Energy bounds for the spin-½ Heisenberg chain with bonds from the substitution A → ABB, B → AAA

An infinite chain has spins Sₙ of length ½ (ħ = 1). A bond of type A adds 0.5 Sₙ·Sₙ₊₁ to H, and one of type B adds Sₙ·Sₙ₊₁. The letters are those of the infinite word that A → ABB, B → AAA generates. Bound the ground-state energy per site, e.

Bounds are rounded outwards (lower ones down, upper ones up). Gaps come from the printed bounds.

The word begins ABBAAAAAAABBABBABBABBABB. The letter counts transform by [[1, 3], [2, 0]], with leading eigenvalue 3, so A and B have frequencies 3/5 and 2/5. Counting longer words in the substituted ones gives theirs likewise. Share each term equally among the windows of three spins that hold it. H is the sum of the windows' operators, so e is at least the mean of their lowest levels.

bonds | frequency | operator | lowest level
AA | 2/5 | 0.25 S₁·S₂ + 0.25 S₂·S₃ | −0.25
AB | 1/5 | 0.25 S₁·S₂ + 0.5 S₂·S₃ | −(3 + 2√3)/16 ≈ −0.40401
BA | 1/5 | 0.5 S₁·S₂ + 0.25 S₂·S₃ | −(3 + 2√3)/16 ≈ −0.40401
BB | 1/5 | 0.5 S₁·S₂ + 0.5 S₂·S₃ | −0.5

So e ≥ −0.3617.

On four spins equal shares give −0.3808. Shares may depend on the word, if they still add up along the chain. These optimized and rounded ones do better:

bonds | frequency | operator | lowest level
AAA | 1/3 | 0.1 S₁·S₂ + 0.3 S₂·S₃ + 0.1 S₃·S₄ | −(5 + 2√7)/40 ≈ −0.2573
AAB | 1/15 | 0.1 S₁·S₂ + 0.35 S₂·S₃ + 0.2 S₃·S₄ | −(13 + 2√43)/80 ≈ −0.3264
ABB | 1/5 | 0.05 S₁·S₂ + 0.45 S₂·S₃ + 0.35 S₃·S₄ | −(17 + 2√73)/80 ≈ −0.4261
BAA | 1/15 | 0.2 S₁·S₂ + 0.35 S₂·S₃ + 0.1 S₃·S₄ | −(13 + 2√43)/80 ≈ −0.3264
BAB | 2/15 | 0.2 S₁·S₂ + 0.4 S₂·S₃ + 0.2 S₃·S₄ | −0.4
BBA | 1/5 | 0.35 S₁·S₂ + 0.45 S₂·S₃ + 0.05 S₃·S₄ | −(17 + 2√73)/80 ≈ −0.4261

So e ≥ −0.3531.

On five spins equal shares give −0.3452. These optimized and rounded ones do better:

bonds | frequency | operator | lowest level
AAAA | 4/15 | 0.1 S₁·S₂ + 0.15 S₂·S₃ + 0.15 S₃·S₄ + 0.1 S₄·S₅ | −0.2346
AAAB | 1/15 | 0.1 S₁·S₂ + 0.1 S₂·S₃ + 0.05 S₃·S₄ + 0.05 S₄·S₅ | −0.1452
AABB | 1/15 | 0.15 S₁·S₂ + 0.25 S₂·S₃ + 0.35 S₃·S₄ + 0.25 S₄·S₅ | −0.4704
ABBA | 1/5 | 0.1 S₁·S₂ + 0.35 S₂·S₃ + 0.35 S₃·S₄ + 0.1 S₄·S₅ | −0.4246
BAAA | 1/15 | 0.05 S₁·S₂ + 0.05 S₂·S₃ + 0.1 S₃·S₄ + 0.1 S₄·S₅ | −0.1452
BABB | 2/15 | 0.1 S₁·S₂ + 0.15 S₂·S₃ + 0.3 S₃·S₄ + 0.25 S₄·S₅ | −0.3806
BBAA | 1/15 | 0.25 S₁·S₂ + 0.35 S₂·S₃ + 0.25 S₃·S₄ + 0.15 S₄·S₅ | −0.4704
BBAB | 2/15 | 0.25 S₁·S₂ + 0.3 S₂·S₃ + 0.15 S₃·S₄ + 0.1 S₄·S₅ | −0.3806

So e ≥ −0.3311.

From above, cut the chain into blocks in symmetrized ground states, so that cut bonds average to zero. For example, open blocks have ground energies −0.375 for A, −0.750 for B, −0.808 for AAA, −1.161 for AAB, −1.286 for ABB and −1.526 for BAB. Optimized cuts give e ≤ −0.262 for blocks of up to 2 spins, −0.289 for 4, −0.304 for 6, −0.304 for 8, −0.306 for 10, −0.309 for 12 and −0.309 for 14. With up to six, the main blocks are BBABB (40% of the spins), AAAAA (20%) and AAABB (20%). After 6 substitutions A and B become blocks of 729 and 729 spins that tile the chain with the frequencies of A and B. On them, matrix-product states of bond dimension 16 have energies of at most −223.67 and −238.62, so the mean energy over the mean length gives e ≤ −0.3150.

In the optimized lower bounds below, each window may pass to the next any operator on their common spins, which can beat the shares printed above. A gap is the distance to −0.3150, as a fraction of |e| ≈ 0.3150.

spins | words | equal shares | gap | optimized | gap | time
3 | 4 | −0.3617 | 15% | −0.3617 | 15% | 0.1 s
4 | 6 | −0.3808 | 21% | −0.35001 | 11% | 0.2 s
5 | 8 | −0.3452 | 9.6% | −0.330 | 4.8% | 0.5 s
6 | 10 | −0.354 | 12% | −0.330 | 4.8% | 0.8 s
7 | 13 | −0.338 | 7.3% | −0.3225 | 2.4% | 2 s
8 | 16 | −0.343 | 8.9% | −0.3224 | 2.3% | 12 s

Hence −0.3224 ≤ e ≤ −0.3150. The lower bound comes from the optimized windows of eight spins in this table, by a separate certificate that is not printed.